The Ising ferromagnet in a field on the dice lattice, from its Lee–Yang zeros

The infinite dice lattice has sites A, B and C in each cell (r₁,r₂). The bonds are A–B, A–B(−1,0), A–B(0,−1), B–C, B–C(−1,0), B–C(0,−1) and their translates, where a bare letter means cell 0. Relative to all spins up, each bond of unlike spins has weight u = e^(−2βJ) = 2/3, and each down spin z = e^(−2βh) = 1/2. Bound p = lim (ln Z)/N per site.

Bounds are rounded outwards (lower ones down, upper ones up), and the table's gaps come from the printed numbers.

By Lee and Yang all zeros lie at z = e^(iθ), so p is the mean of g(x) = ½ ln(1/4 + (1/2)x) over x = 2 − 2cos θ in [0, 4], and g's derivatives alternate in sign. The cluster expansion p = Σ bₖzᵏ gives cₖ = ⟨cos kθ⟩ = −k bₖ, and then ⟨x⟩ = 2 − 2c₁, ⟨x²⟩ = 6 − 8c₁ + 2c₂, and so on.

A cell has two sites of coordination 3 and one site of coordination 6, six bonds, no triangles and three four-rings. Expanding the density of down spins on Weitz's tree of self-avoiding walks gives, per cell of three sites:
3b₁ = 2u³ + u⁶, so c₁ = −496/2187
3b₂ = −u⁶ + 6u⁷ − 6u⁹ − (1/2)u¹², so c₂ ≈ −0.06896
3b₃ = 15u⁸ + (2/3)u⁹ − 36u¹⁰ + 6u¹¹ + 21u¹² − 18u¹³ + 12u¹⁵ + (1/3)u¹⁸, so c₃ ≈ −0.1447
3b₄ = 20u⁹ + 3u¹⁰ − 90u¹¹ + (95/2)u¹² + 126u¹³ − 207u¹⁴ − 54u¹⁵ + 264u¹⁶ − 18u¹⁷ − 108u¹⁸ + 36u¹⁹ − 20u²¹ − (1/4)u²⁴, so c₄ ≈ −0.04759
3b₅ = 15u¹⁰ + 24u¹¹ − 120u¹² + 138u¹³ + 321u¹⁴ − (5408/5)u¹⁵ − 288u¹⁶ + 2262u¹⁷ − 326u¹⁸ − 1956u¹⁹ + 1083u²⁰ + 608u²¹ − 1038u²² + 36u²³ + 353u²⁴ − 60u²⁵ + 30u²⁷ + (1/5)u³⁰, so c₅ ≈ −0.06165
3b₆ = 6u¹¹ + 84u¹² − 84u¹³ + 96u¹⁴ + 512u¹⁵ − (6075/2)u¹⁶ − 672u¹⁷ + (30608/3)u¹⁸ − 3456u¹⁹ − 14706u²⁰ + 13732u²¹ + 9558u²² − 20004u²³ − (1185/2)u²⁴ + 13476u²⁵ − 3690u²⁶ − 3498u²⁷ + 2988u²⁸ − 60u²⁹ − 903u³⁰ + 90u³¹ − 42u³³ − (1/6)u³⁶, so c₆ ≈ −0.03312
The next cₖ are about −0.000465, −0.00212, 0.0256, 0.0270.

For k = 0, 1, …, the moments mₖ = ⟨xᵏ⟩ begin 1, 5366/2187, then about 7.67643, 26.2656, 93.7588, 342.895. The means of (4 − x)xᵏ begin 3382/2187, then about 2.13793, 4.44008, 11.3038, 32.1397. These means, and the rules and series below, use the unrounded cₖ.

A Gauss, Radau or Lobatto rule replaces the spectrum by a few weighted nodes with the same moments up to order K, fixing none, one or both ends of x's range as nodes. The others are the roots of a polynomial that is orthogonal under the weight which vanishes at those ends. The rule integrates a Hermite interpolant of g, whose remainder has one sign, so rules with a node at 0 give lower bounds and the others upper bounds.
K = 1: Lobatto gives 0.3866 g(0) + 0.6134 g(4) ≈ −0.2680 + 0.2487, so p ≥ −0.020.
   Gauss gives g(2.4536), so p ≤ 0.195.
K = 2: Radau gives 0.2158 g(0) + 0.7842 g(3.129) ≈ −0.150 + 0.234, so p ≥ 0.084.
   Radau gives 0.590799 g(1.38251) + 0.4092 g(4) ≈ −0.01788 + 0.16592, so p ≤ 0.149.
K = 3: Lobatto gives 0.1292 g(0) + 0.5353 g(2.077) + 0.3355 g(4) ≈ −0.090 + 0.068 + 0.136, so p ≥ 0.114.
   Gauss, from the roots of x² − 4.486x + 3.331, gives 0.4193 g(0.9391) + 0.5807 g(3.547) ≈ −0.069 + 0.205, so p ≤ 0.136.
K = 4: Radau, from the roots of x² − 5.151x + 5.410, gives 0.08291 g(0) + 0.4171 g(1.470) + 0.5000 g(3.681) ≈ −0.0575 − 0.0032 + 0.1844, so p ≥ 0.1237.
   Radau, from the roots of x² − 3.47981x + 1.93966, gives 0.3143167 g(0.69702) + 0.4175368 g(2.7828) + 0.2681465 g(4) ≈ −0.080671 + 0.103455 + 0.108724, so p ≤ 0.1316.

Gaps are relative to the last row's midpoint, p ≈ 0.129, and K = 9 is skipped.
K | p ≥ | p ≤ | gap/p
5 | 0.1271 | 0.1301 | 2.3%
6 | 0.1284 | 0.1296 | 0.93%
7 | 0.12892 | 0.12938 | 0.36%
8 | 0.12912 | 0.12931 | 0.15%
10 | 0.129231 | 0.129261 | 0.023%
These rules and 10 exact moments took 2 s. Up to K = 1 the lower rules don't beat the trivial p ≥ 0. The cluster expansion begins with about 0.1134 + 0.008621 + 0.006029 + 0.0007436 ≈ 0.1288. Over a range of z, K = 8 gives:
z | p ≥ | p ≤
1/10 | 0.023073 | 0.023074
1/4 | 0.059666 | 0.059668
1/2 | 0.12912 | 0.12931
3/4 | 0.2133 | 0.2176
9/10 | 0.266 | 0.284

The magnetization is M = ⟨(3/4)/(1/4 + (1/2)x)⟩. That function's derivatives have the opposite signs, so the K = 10 rules swap sides and give 0.69175 ≤ M ≤ 0.69234. Using only |cₖ| ≤ 1 beyond order 10 would leave a gap of 0.00016 in p, 5.3 times the one in the row K = 10.